Rydberg blockade on a king's graph with vacancies (16 atoms), at detuning Δ = −1

16 atoms sit on a square grid of spacing 1 (dots are empty):
  .  .  1  2  3
  4  5  6  7  8
  9  . 10 11 12
 13 14 15 16  .
A radius of 1.6 blockades 37 pairs. No such pair may be doubly excited. In units of half the Rabi frequency, H = −Σ σˣᵢ − Δk on the allowed configurations, where k counts excited atoms and Δ = −1. Bound the lowest energy E₀.

Bounds, including those on Hψ/ψ, ⟨k⟩ and the cliques' levels, are rounded outwards (lower ones down, upper ones up). Widths come from the printed bounds.

Keeping the blockade only inside the cliques {1,5,6}, {2,3,7,8}, {4}, {9,13,14}, {10,11,15,16}, {12} enlarges the space, which can only lower the energy. Each clique is then a superatom whose drive grows as √size, with lowest level −(−1 + √(1 + 4×4))/2 > −1.562, −(−1 + √(1 + 4×3))/2 > −1.303 and −(−1 + √(1 + 4×1))/2 > −0.619, so E₀ ≥ −2×1.562 − 2×1.303 − 2×0.619 = −6.968.

Off-diagonal elements are ≤ 0, so E₀ ≥ min Hψ/ψ for any ψ > 0 (Barta). The N(k) configurations with k excitations leave at most F(k) atoms free to be excited. Take ψ = 0.45ᵏ. Then Hψ/ψ (last column) is lowest for an excited set that leaves the most free:
k | N | such a set | its free atoms | F | −k/0.45 + k − 0.45F ≥
0 | 1 | {} | {1…16} | 16 | −7.2
1 | 16 | {4} | {1,2,3,6,7,8,10…16} | 13 | −7.08
2 | 83 | {4,13} | {1,2,3,6,7,8,10,11,12,15,16} | 11 | −7.4
3 | 172 | {1,3,4} | {10…16} | 7 | −6.82
4 | 139 | {1,3,4,13} | {10,11,12,15,16} | 5 | −7.14
5 | 38 | {1,3,4,12,13} | {10,15} | 2 | −7.02
6 | 3 | {1,3,4,10,12,13} | {} | 0 | −7.34
So this ψ gives E₀ ≥ −7.40. From above, ψ = 0.4ᵏ weights the rows by N×0.16ᵏ, mostly k = 0 (15.42%), k = 1 (39.48%), k = 2 (32.77%), k = 3 (10.86%) and k = 4 (1.40%). The unrounded weights give ⟨k⟩ ≥ 1.435, so E₀ ≤ −(−1 + 2/0.4)⟨k⟩ ≤ −5.74.

Now let ψ be any function of k. Barta gives E₀ ≥ −7.14 if every ratio r(k) = ψ(k+1)/ψ(k) has F(k)r(k) ≤ 7.14 + k − k/r(k−1). Rounding each down:
  r(0) = 7.14/16 → 0.446
  r(1) = (7.14 + 1 − 1/0.446)/13 → 0.453
  r(2) = (7.14 + 2 − 2/0.453)/11 → 0.429
  r(3) = (7.14 + 3 − 3/0.429)/7 → 0.449
  r(4) = (7.14 + 4 − 4/0.449)/5 → 0.446
  r(5) = (7.14 + 5 − 5/0.446)/2 → 0.464
and finally 7.14 + 6 − 6/0.464 ≈ 0.21 ≥ 0. This is a tridiagonal eigenproblem with squared off-diagonals (k+1)F(k) = 16, 26, 33, 28, 25, 12. Rayleigh's upper bound replaces F(k) by its mean (k+1)N(k+1)/N(k), giving 16, 2²×83/16 ≈ 20.8, 3²×172/83 ≈ 18.7, 4²×139/172 ≈ 12.9, 5²×38/139 ≈ 6.83, 6²×3/38 ≈ 2.84.

Barta's and Rayleigh's bounds, each optimized separately, with parameters counted after symmetry and widths relative to the 5.8568 that driving provably gains:
  ψ(k), from the two tridiagonal eigenvalues (6 parameters): [−7.1342, −5.7574], 24%
  a factor per excited atom (16 parameters): [−6.6294, −5.8469], 13%
  × a function of k (21 parameters): [−6.1998, −5.8501], 6.0%
  × a factor per free atom (34 parameters, 0.1 s): [−5.9037, −5.8565], 0.81%
  × pair factors at distance 2 in the blockade graph (71 parameters, 0.4 s): [−5.8799, −5.8567], 0.40%
  eigenvector (all 452 configurations): [−5.8569, −5.8568]

Elsewhere ψ(k) gives [−3.47, −3.16] at Δ = −4, [−9.56, −7.40] at Δ = 0, [−16.98, −13.72] at Δ = 2 and [−120.61, −120.14] at Δ = 20. For large Δ the ends approach −6Δ − 12/Δ and −6Δ − 2.84/Δ.